Moment hierarchy for the mixed-field Ising antiferromagnet on a bond-depleted face-centred cubic lattice, J = (0.5, 1, 0.8, 0.4), g = 1.5, h = 3

Spins 1/2 with Pauli matrices X, Y, Z sit on an infinite face-centred cubic lattice with 1/6 of its bonds removed. Its 3D cell has four sites (A1 to A4), and A2(−1,0,0) is A2 shifted by (−1,0,0) cells. Each cell's 20 bonds form four symmetry classes:
class 1, J₁ = 0.5: A1–A2(−1,0,0), A1–A2(0,−1,0), A1–A3, A1–A3(1,1,0), A2–A4, A2–A4(1,1,0), A3–A4(−1,0,1), A3–A4(0,−1,1) (making separate nets)
class 2, J₂ = 1: A1–A2, A1–A3(0,1,0), A2–A4(0,1,0), A3–A4(0,0,1) (making chains)
class 3, J₃ = 0.8: A1–A1(0,1,0), A2–A2(1,0,0), A3–A3(1,0,0), A4–A4(0,1,0) (making chains)
class 4, J₄ = 0.4: A1–A1(1,0,0), A2–A2(0,1,0), A3–A3(0,1,0), A4–A4(1,0,0) (making chains)
H = Σ J ZᵢZⱼ − h Σ Xᵢ − g Σ Zᵢ counts each bond once, with g = 1.5 and h = 3. Bound the ground-state energy per site, e.

Bounds and proved ranges are rounded outwards (lower ends down, upper ends up). Gaps and percentages come from the printed numbers.

Let z₁, z₂, z₃, z₄ be the means of ⟨ZZ⟩ over each class, x that of ⟨X⟩ over the sites and m that of ⟨Z⟩ over the sites. Then e = z₁ + z₂ + 0.8 z₃ + 0.4 z₄ − 3x − 1.5 m. Squares give a first bound. Products are symmetrized, so that anticommuting strings cancel, and a string outside H is bounded by ±1.
Call A1 site 0 and A3, A2(−1,0,0), A2(0,−1,0), A3(1,1,0), A2, A3(0,1,0), A1(0,1,0), A1(0,−1,0), A1(1,0,0), A1(−1,0,0) sites 1 to 10, with T₁ = Z₀Z₁+Z₀Z₂+Z₀Z₃+Z₀Z₄, T₂ = Z₀Z₅+Z₀Z₆, T₃ = Z₀Z₇+Z₀Z₈, T₄ = Z₀Z₉+Z₀Z₁₀, T₅ = X₀ and T₆ = Z₀. For V = −1.25 − 0.07 T₁ − 0.16 T₂ − 0.12 T₃ − 0.06 T₄ + T₅ + 0.28 T₆,
  0 ≤ V² = 1.5625 + 0.175 T₁ + 0.4 T₂ + 0.3 T₃ + 0.15 T₄ − 2.5 T₅ − 0.7 T₆ + 0.0049 T₁² + 0.0224 T₁T₂ + 0.0168 T₁T₃ + 0.0084 T₁T₄ − 0.14 T₁T₅ − 0.0392 T₁T₆ + 0.0256 T₂² + 0.0384 T₂T₃ + 0.0192 T₂T₄ − 0.32 T₂T₅ − 0.0896 T₂T₆ + 0.0144 T₃² + 0.0144 T₃T₄ − 0.24 T₃T₅ − 0.0672 T₃T₆ + 0.0036 T₄² − 0.12 T₄T₅ − 0.0336 T₄T₆ + T₅² + 0.56 T₅T₆ + 0.0784 T₆².
On average T₁ = 4z₁, T₂ = 2z₂, T₃ = 2z₃, T₄ = 2z₄, T₅ = x, T₆ = m, T₁² ≤ 16, T₁T₂ ≤ 4 + 2z₃ + 2z₄, T₁T₃ ≤ 6 + 2z₂, T₁T₄ ≤ 6 + 2z₂, T₁T₅ = 0, T₁T₆ = 4m, T₂² ≤ 4, T₂T₃ ≤ 2 + 2z₁, T₂T₄ ≤ 2 + 2z₁, T₂T₅ = 0, T₂T₆ = 2m, T₃² ≤ 4, T₃T₄ ≤ 4, T₃T₅ = 0, T₃T₆ = 2m, T₄² ≤ 4, T₄T₅ = 0, T₄T₆ = 2m, T₅² = 1, T₅T₆ = 0 and T₆² = 1, so 0.8152 z₁ + 0.8504 z₂ + 0.6448 z₃ + 0.3448 z₄ − 2.5 x − 1.2376 m ≥ −3.3073.
Multiplying by 1.2 gives e ≥ −3.96876 + R, with the remainder R = 0.02176 z₁ − 0.02048 z₂ + 0.02624 z₃ − 0.01376 z₄ − 0.01488 m. Since z₁ ≥ −1, z₂ ≤ 1, z₃ ≥ −1, z₄ ≤ 1 and m ≤ 1, R ≥ −0.09712. So e ≥ −4.0659.

Any state bounds e from above. These repeat a unit along the given cell vectors, perhaps with commuting or disjoint gates on top, so that interval arithmetic can evaluate them on the infinite lattice.
optimized unit | repeated by | e ≤
four unentangled spins | (1,0,0) (0,1,0) (0,0,1) | −3.1194
four spins with 20 commuting gates exp(−iθSᶻSᶻ), one a bond, in local axes | (1,0,0) (0,1,0) (0,0,1) | −3.2586
one 16-site cluster | (2,0,0) (1,0,−1) (1,−2,0) | −3.2117
one 16-site cluster joined by one 4-site and four 3-site gates | (2,0,0) (0,2,0) (0,0,1) | −3.2508

The matrix ⟨P†Q⟩ over any list of operators is positive semidefinite in every state. A ground state averaged over symmetries keeps its energy, so entries can be equated under translations and 8 point operations, and many vanish or coincide by spin symmetries and time reversal. Optimizing over the remaining entries, or moments, is a semidefinite program, whose dual certificate is verified in interval arithmetic. The list is centred on A1, with 1 included, and reach is the sum of an operator's sites' distances from the centre, in bonds. For example, with A1, A3, A2, A1(0,1,0) as sites 0 to 3, the matrix's real part includes
P \ Q | Z₀ | Z₁ | Z₂ | Z₃ | iY₀
Z₀ | 1 | z₁ | z₂ | z₃ | x
Z₁ | z₁ | 1 | ⟨Z₁Z₂⟩ | ⟨Z₁Z₃⟩ | 0
Z₂ | z₂ | ⟨Z₁Z₂⟩ | 1 | z₁ | 0
Z₃ | z₃ | ⟨Z₁Z₃⟩ | z₁ | 1 | 0
iY₀ | x | 0 | 0 | 0 | 1

rung | operators added (how many) | moments | e ≥ | relative gap to −3.2586 | seconds
1 | X, Y, Z to reach 1 (33); H's own bond strings to reach 1 (10) | 136 | −3.3272 | 2.1% | <0.1
2 | H's own bond strings to reach 2 (22) | 246 | −3.3271 | 2.1% | <0.1
3 | other Pauli strings on bonds to reach 1 (80) | 636 | −3.3184 | 1.8% | 0.3
4 | X, Y, Z to reach 2 (141); H's own bond strings to reach 3 (88) | 4495 | −3.2762 | 0.54% | 17

Starting from rung 3's −3.3184, each group of operators is either dropped or extended by one shell, and the extensions' gains were used to choose rung 4:
operators | e ≥ if dropped | next reach (how many) | moments | e ≥ if extended
X, Y, Z | −3.3423 | 2 (141) | 2688 | −3.2764
H's own bond strings | −3.3187 | 3 (88) | 2259 | −3.3069
other Pauli strings on bonds | −3.3271 | 2 (176) | 3022 | −3.3165
Dropping X, Y, Z costs most, 0.0239 or 40% of that rung's gap. Of the extensions that were run, that of X, Y, Z gains most, 0.042 or 70% of that rung's gap.

Rung 4 raises the −4.0659 worked out above to −3.2762, with a separate certificate that isn't printed. So −3.2762 ≤ e ≤ −3.2586, which is 0.1392 to 0.1568 below the unentangled state's −3.1194. Minimizing and maximizing a mean under rung 3 and e ≤ −3.2586 bounds it too.
symmetry-averaged mean | rung 4, uncertified | best trial state | proved range
z₁ | −0.034 | −0.021 | −0.195 to 0.086
z₂ | −0.112 | −0.094 | −0.311 to 0.049
z₃ | −0.097 | −0.069 | not run
z₄ | −0.042 | −0.013 | not run
x | 0.938 | 0.954 | not run
m | 0.147 | 0.148 | 0.036 to 0.250
ZZ on A1–A3(1,0,0) (2 steps) | 0.058 | not run | −0.202 to 0.380
ZZ on A1–A4 (2 steps) | 0.043 | not run | −0.262 to 0.371
ZZ on A1–A3(2,0,0) (3 steps) | −0.015 | not run | not run
ZZ on A1–A4(1,−1,0) (3 steps) | 0.008 | not run | not run

At other values of g, rung 3 and a state with commuting gates, its repeating unit and angles chosen afresh for each row, give these bounds, beside some of the rung's uncertified means:
g | e ≥ | e ≤ | relative gap | m | ZZ on A1–A3(1,0,0)
0 | −3.2109 | −3.1477 | 2.0% | 0.00 | 0.09
0.5 | −3.2228 | −3.1600 | 2.0% | 0.05 | 0.09
1 | −3.2587 | −3.1970 | 1.9% | 0.10 | 0.10
2 | −3.4019 | −3.3449 | 1.7% | 0.19 | 0.12
2.5 | −3.5092 | −3.4556 | 1.6% | 0.24 | 0.14
3.5 | −3.7949 | −3.7505 | 1.2% | 0.33 | 0.18